A particle in a wavy disc with the harmonics 1 and 4

A hard wall follows (1.25ρ cos t, ρ sin t), with ρ = 1 + 0.15 cos t − 0.05 cos 4t. Bound the lowest eigenvalue λ of the continuum −∇² inside.

Bounds, including those on the sums u and v, are rounded outwards (lower ones down, upper ones up). Percentages come from the printed bounds.

The area is 1.265625π, so Faber–Krahn gives λ ≥ 4.569. In polar coordinates, these two sums solve −∇²ψ = k²ψ exactly, for k = 2.14 and 2.21:

u = J₀(2.14r) + 0.34 J₁(2.14r) cos θ + 0.42 J₂(2.14r) cos 2θ + 0.09 J₃(2.14r) cos 3θ − 0.86 J₄(2.14r) cos 4θ
v = J₀(2.21r) + 0.38 J₁(2.21r) cos θ + 0.4 J₂(2.21r) cos 2θ + 0.16 J₃(2.21r) cos 3θ − 0.72 J₄(2.21r) cos 4θ

Along the part of the wall that symmetry doesn't repeat, with each term rounded to four decimals and left out if that gives zero:

t | r, θ | u on the wall | v on the wall
0° | 1.375, 0.0° | −0.2399 + 0.1225 + 0.2036 + 0.0269 − 0.1071 = 0.0060 | −0.2729 + 0.1233 + 0.1946 + 0.0505 − 0.0988 = −0.0033
15° | 1.383, 12.1° | −0.2460 + 0.1177 + 0.1859 + 0.0219 − 0.0723 = 0.0072 | −0.2785 + 0.1181 + 0.1775 + 0.0411 − 0.0667 = −0.0085
30° | 1.377, 24.8° | −0.2416 + 0.1107 + 0.1320 + 0.0073 + 0.0171 = 0.0255 | −0.2744 + 0.1113 + 0.1262 + 0.0136 + 0.0158 = −0.0075
45° | 1.309, 38.7° | −0.1852 + 0.1087 + 0.0440 − 0.0108 + 0.0829 = 0.0396 | −0.2213 + 0.1122 + 0.0424 − 0.0203 + 0.0768 = −0.0102
60° | 1.175, 54.2° | −0.0554 + 0.0982 − 0.0593 − 0.0188 + 0.0518 = 0.0165 | −0.0951 + 0.1049 − 0.0578 − 0.0358 + 0.0483 = −0.0355
75° | 1.033, 71.5° | 0.1048 + 0.0599 − 0.1331 − 0.0122 − 0.0114 = 0.0080 | 0.0651 + 0.0655 − 0.1311 − 0.0233 − 0.0107 = −0.0345
90° | 0.950, 90.0° | 0.2049 − 0.1513 − 0.0310 = 0.0226 | 0.1669 − 0.1498 − 0.0291 = −0.0120
105° | 0.954, 108.5° | 0.2004 − 0.0620 − 0.1213 + 0.0101 − 0.0086 = 0.0186 | 0.1623 − 0.0685 − 0.1201 + 0.0193 − 0.0081 = −0.0151
120° | 1.015, 125.8° | 0.1264 − 0.1114 − 0.0515 + 0.0135 + 0.0314 = 0.0084 | 0.0870 − 0.1222 − 0.0508 + 0.0259 + 0.0294 = −0.0307
135° | 1.068, 141.3° | 0.0628 − 0.1440 + 0.0379 + 0.0070 + 0.0423 = 0.0060 | 0.0228 − 0.1567 + 0.0373 + 0.0134 + 0.0396 = −0.0436
150° | 1.067, 155.2° | 0.0641 − 0.1675 + 0.1119 − 0.0043 + 0.0074 = 0.0116 | 0.0241 − 0.1824 + 0.1100 − 0.0082 + 0.0070 = −0.0495
165° | 1.025, 167.9° | 0.1139 − 0.1851 + 0.1509 − 0.0117 − 0.0269 = 0.0411 | 0.0743 − 0.2028 + 0.1487 − 0.0224 − 0.0252 = −0.0274
180° | 1.000, 180.0° | 0.1440 − 0.1917 + 0.1608 − 0.0137 − 0.0372 = 0.0622 | 0.1048 − 0.2107 + 0.1588 − 0.0263 − 0.0349 = −0.0083

A fine grid with a bound on the second derivative proves u ≥ 0.0057 and v ≤ −0.0032 on the whole wall. As v(0) = 1, a nodal domain of v lies inside, so λ ≤ 2.21² = 4.8841. If u were negative somewhere inside, that nodal domain would have the level 2.14², and so by Faber–Krahn an area of at least 1.262π. For r ≤ 0.1, |Jₘ(x)| ≤ (x/2)ᵐ/m! gives u ≥ J₀(0.214) − 0.039 > 0. The remaining area 1.255625π is too small. So u is positive, and by Barta λ ≥ 2.14² = 4.5796. Linear programs for the coefficients, which must leave a margin for the gaps in the grid, give:

highest order | lower | upper | gap/upper | time
0 | 3.01 | 6.53 | 54% | 0.3 s
1 | 3.79 | 6.41 | 41% | 0.4 s
2 | 4.30 | 5.14 | 16% | 0.4 s
4 | 4.62 | 4.83 | 4.3% | 0.5 s
7 | 4.689 | 4.748 | 1.2% | 0.9 s
11 | 4.713 | 4.725 | 0.25% | 1.3 s
17 | 4.7173 | 4.7206 | 0.070% | 1.6 s

The best lower bound, 4.7173, beats Faber–Krahn by 3.2%.